LiH³⁺ along a magnetic field of 4.7e7 T

Nuclei of charges 3 and 1 are fixed on the z axis at −0.35 and 0.35, at distances r₁ and r₂ from the electron. In atomic units the nonrelativistic electron has H = ½(p + A)² − 100 − 3/r₁ − 1/r₂, with A = 100(−y, x, 0), so B = 200, and the lowest Landau level is at 0. In the 3D continuum, enclose E, the second level with L_z = −3.

Bounds, including those on constants and percentages, are rounded outwards (lower ones down, upper ones up), as are the least and greatest depths. Gaps and percentages come from the printed numbers.

The Landau level n costs 200n. Let Vₙ(z) be the attraction's element between levels 0 and n. A unit charge at the origin has V₀ = 10·[(15 − 18ζ² + 12ζ⁴ − 8ζ⁶)g + 30ζ − 16ζ³ + 8ζ⁵]/48, with ζ = 10·|z| and g = √π exp(ζ²) erfc ζ. That peaks at (5/16)√(100π) ≤ 5.54, where (Vₙ/V₀)² = 1/16, 9/640 and 5/1024 for n = 1, 2, 3, and falls as 1/|z| − 0.02/|z|³. On n ≥ 1, a computed matrix norm gives 1/r ≤ 0.43n√B, so the attraction uses at most 4·0.43/√200 ≤ 0.13 of those levels' cost. Completing the square on them puts E between the second levels of the 1D wells V₀ (of all the nuclei) and
  W = V₀ + Y/0.87,  Y = Σ Vₙχₙ over all n ≥ 1.
Freezing z gives χₙ = Vₙ/(200n), and Schur's test allows the smoothed χₙ = (200n + ½p_z²)⁻¹Vₙ. The table's Y is summed from unrounded Vₙ.
z | axial attraction | V₀ | V₁ | V₂ | frozen Y | smoothed Y
−0.35 | ∞ | 18.0 | 4.18 | 2.0 | 0.10 | 0.086
0 | 11.4 | 9.98 | 0.575 | 0.072 | 0.0017 | 0.0019
0.35 | ∞ | 9.66 | 1.46 | 0.66 | 0.012 | 0.011
0.4 | 24.0 | 9.16 | 1.27 | 0.53 | 0.0090 | 0.0082
0.45 | 13.8 | 8.38 | 0.937 | 0.32 | 0.0047 | 0.0047
0.55 | 8.33 | 6.87 | 0.450 | 0.097 | 0.0010 | 0.0012
0.75 | 5.23 | 4.93 | 0.127 | 0.011 | 8.1e-5 | 9.0e-5
1.35 | 2.76 | 2.73 | 0.0153 | 2.5e-4 | 1.2e-6 | 1.2e-6
4.35 | 0.888 | 0.887 | 4.43e-4 | 5.4e-7 | 9.8e-10 | 9.8e-10

The nodes of u″ = −q²u, q² = 2(depth + ε), count the levels below ε. Take ε = −6.5 with the frozen W's greatest depth in each step, and ε = −4.61 with V₀'s least. Start from u′/u = 1.64 and 3.04, for the depths 5.16 and 0 further left, and carry q and u′/u unrounded.
z | greatest | q | final u′/u | least | q | final u′/u
−1 to −0.8 | 6.97 | 0.970 | 1.09 | 5.14 | 1.03 | 1.75
−0.8 to −0.68 | 8.78 | 2.14 | 0.465 | 6.94 | 2.16 | 0.967
−0.68 to −0.59 | 10.8 | 2.93 | −0.314 | 8.75 | 2.88 | 0.188
−0.59 to −0.5 | 13.7 | 3.79 | −1.71 | 10.7 | 3.49 | −0.930
−0.5 to −0.4 | 17.3 | 4.65 | −4.96 | 13.5 | 4.22 | −3.13
−0.4 to −0.1 | 18.2 | 4.84 | 6.00 (after a node) | 11.5 | 3.71 | 14.9 (after a node)
−0.1 to 0.1 | 11.6 | 3.19 | 1.52 | 9.26 | 3.05 | 2.90
0.1 to 0.3 | 9.72 | 2.54 | 0.0781 | 9.19 | 3.03 | 0.482
0.3 to 0.4 | 9.75 | 2.55 | −0.582 | 9.15 | 3.01 | −0.433
0.4 to 0.48 | 9.17 | 2.31 | −1.06 | 7.88 | 2.56 | −0.998
0.48 to 0.57 | 7.9 | 1.67 | −1.46 | 6.6 | 1.99 | −1.50
0.57 to 0.7 | 6.62 | 0.490 | −1.84 | 5.29 | 1.17 | −2.08
0.7 to 0.9 | 5.31 | 1.54i | −2.14 | 4.07 | 1.04i | −3.17
Beyond 0.9 the depths 4.09 and 0 add a node if u′/u < −2.20 and −3.04. With 1 and 2 nodes, −6.5 ≤ E ≤ −4.61.

With fine steps, and χ₁ to χ_N smoothed and used in the trial f(z)(|0⟩ + Σχₙ|n⟩):
N | lower | upper | gap/binding | seconds
0 | −5.6660 | −5.6588 | 0.13% | 0.4
1 | −5.6658 | −5.6635 | 0.041% | 0.4
3 | −5.6657 | −5.6640 | 0.030% | 0.5
10 | −5.6657 | −5.6640 | 0.030% | 0.4
Relative gaps use the electron's binding energy at the best upper bound, 5.664, or about 154 eV. The adiabatic approximation, which keeps V₀ alone, has its level between −5.6592 and −5.6588. So the fine steps account for a gap of at most 0.0071%, and that approximation misses between 0.084% and 0.13% of the binding.

The adiabatic state has ⟨V₀⟩ ≈ 8.28, ⟨z⟩ ≈ 0.11 and √⟨z²⟩ ≈ 0.608 (uncertified), and rms distance from the axis √(8/200) ≈ 0.200.

At spacing R the nuclei repel with 3/R:
R | E from | to | total from | to
0.175 | −5.039 | −5.036 | 12.103 | 12.107
0.35 | −5.323 | −5.320 | 3.248 | 3.252
0.525 | −5.575 | −5.572 | 0.139 | 0.143
0.7 | −5.666 | −5.664 | −1.381 | −1.378
1.05 | −5.406 | −5.404 | −2.549 | −2.546
1.4 | −4.929 | −4.927 | −2.787 | −2.784
2.8 | −3.650 | −3.648 | −2.579 | −2.576
So the total has a local minimum between R = 1.05 and 2.8. A lone Li²⁺ with L_z = −3 has its lowest level between −9.768 and −9.762, below every total here.